Stability against breakup of charges (+3, −1, −1, −1, −1) of masses (10, 10, 5, 3, 1)

Five point charges move in continuous three-dimensional space, with H = Σ pᵢ²/2mᵢ + Σᵢ<ⱼ qᵢqⱼ/rᵢⱼ and ħ = 1. Particles 1 to 5 have charges +3, −1, −1, −1, −1 and masses 10, 10, 5, 3, 1. E is the bottom of the spectrum, at zero total momentum. Labels such as 12 name groups of particles. Is there a bound state, and by how much?

All bounds are rounded outwards (lower ones down, upper ones up). Percentages come from the printed numbers and, except the first trial function's, are rounded down.

By the HVZ theorem the continuum starts at the lowest breakup into two fragments. A trial energy proves binding only against lower bounds on those. A fragment with no attraction counts as 0, and a pair with attraction −g/r and ν = 1/mᵢ + 1/mⱼ has −g²/(2ν). Triples are bounded below by a verified local energy (Barta) or by their pairs, and quadruples by a splitting into triples. Upper bounds come from Gaussians or from their own breakups. Rounded outwards:
12: g = 3, ν = 0.2, energy −22.5
13: g = 3, ν = 0.3, energy −15
14: g = 3, ν = 13/30, energy [−10.3847, −10.3846]
15: g = 3, ν = 1.1, energy [−4.0910, −4.0909]
123: [−31.2200, −31.1635], at least 38% below its pair 12
124: [−28.0205, −27.9721], at least 24% below its pair 12
125: [−24.4652, −24.4196], at least 8.5% below its pair 12
134: [−20.8642, −20.8209], at least 38% below its pair 13
135: [−16.9708, −16.9408], at least 12% below its pair 13
145: [−12.4227, −12.3949], at least 19% below its pair 14
1234: [−33.5109, −33.0762]
1235: [−31.8562, −31.6696]
1245: [−28.7149, −28.5124]
1345: [−21.4885, −21.3626]

The breakups are:
fragments | their charges | energy
1234 + 5 | 0, −1 | [−33.5109, −33.0762]
1235 + 4 | 0, −1 | [−31.8562, −31.6696]
123 + 45 | +1, −2 | [−31.2200, −31.1635]
1245 + 3 | 0, −1 | [−28.7149, −28.5124]
124 + 35 | +1, −2 | [−28.0205, −27.9721]
125 + 34 | +1, −2 | [−24.4652, −24.4196]
345 + 12 | −3, +2 | −22.5
1345 + 2 | 0, −1 | [−21.4885, −21.3626]
134 + 25 | +1, −2 | [−20.8642, −20.8209]
135 + 24 | +1, −2 | [−16.9708, −16.9408]
245 + 13 | −3, +2 | −15
145 + 23 | +1, −2 | [−12.4227, −12.3949]
235 + 14 | −3, +2 | [−10.3847, −10.3846]
234 + 15 | −3, +2 | [−4.0910, −4.0909]
2345 + 1 | −4, +3 | 0
The lowest is 1234 + 5.

A first trial function is exp(−Σ aᵢⱼrᵢⱼ²), with a₁₂ = 59, a₁₃ = 16, a₁₄ = 2.3, a₁₅ = 0.014 and the rest zero. Its kinetic energy is (3/2)Σaν ≈ (3/2)(59 × 0.2 + 16 × 0.3 + 2.3 × 13/30 + 0.014 × 1.1) ≈ 26.4. Each ⟨1/r⟩ is √(8/(πΩ)), where Ω is the pair's resistance in a network of conductances aᵢⱼ: Ω₁₂ = 0.01695, Ω₁₃ = 0.06250, Ω₁₄ = 0.4348, Ω₁₅ = 71.43, Ω₂₃ = 0.07945, Ω₂₄ = 0.4517, Ω₂₅ = 71.45, Ω₃₄ = 0.4973, Ω₃₅ = 71.49, Ω₄₅ = 71.86. The potential energy is −3 × 12.26 − 3 × 6.383 − 3 × 2.420 − 3 × 0.1888 + 5.661 + 2.374 + 0.1888 + 2.263 + 0.1887 + 0.1882 ≈ −52.9. The total, about −26.5, is 21% short of −33.5109.

Sums of such Gaussians, with every aᵢⱼ locally optimized as a random search adds terms, under a growing cap on their widths, give in ball arithmetic the upper bounds U. Margins are relative, and rounded down.
Gaussians | U | margin below −33.5109 | below −33.0762 (no proof) | seconds
1 | −27.08 | −19.2% | −18.2% | 0.06
4 | −31.71 | −5.38% | −4.14% | 0.2
12 | −32.78 | −2.19% | −0.896% | 0.7
35 | −33.0390 | −1.41% | −0.113% | 1.5
100 | −33.0768 | −1.30% | 0.00181% | 3.7
300 | −33.0794 | −1.29% | 0.00967% | 18

The best U is 0.0032 below the fragments' own upper bound, but two upper bounds prove nothing. Binding stays unproved until 1234 + 5 can be shown to lie above −33.0794. A separate splitting of H into triples gives E ≥ −33.72, so the binding energy is at most 0.644.

In the last trial state (⟨1/r⟩ is rounded so as to raise the energy, and ⟨r⟩ is uncertified):
pairs | qᵢqⱼ | ⟨1/r⟩ | ⟨r⟩ | ⟨r⟩ of the pair alone
12 | −3 | 14.363 | 0.106 | 0.100
13 | −3 | 8.0903 | 0.193 | 0.150
14 | −3 | 3.9318 | 0.410 | 0.217
15 | −3 | 0.015285 | 83.3 | 0.550
23 | +1 | 6.4143 | 0.215 | –
24 | +1 | 3.5603 | 0.420 | –
25 | +1 | 0.015286 | 83.3 | –
34 | +1 | 3.0246 | 0.463 | –
35 | +1 | 0.015286 | 83.3 | –
45 | +1 | 0.015286 | 83.3 | –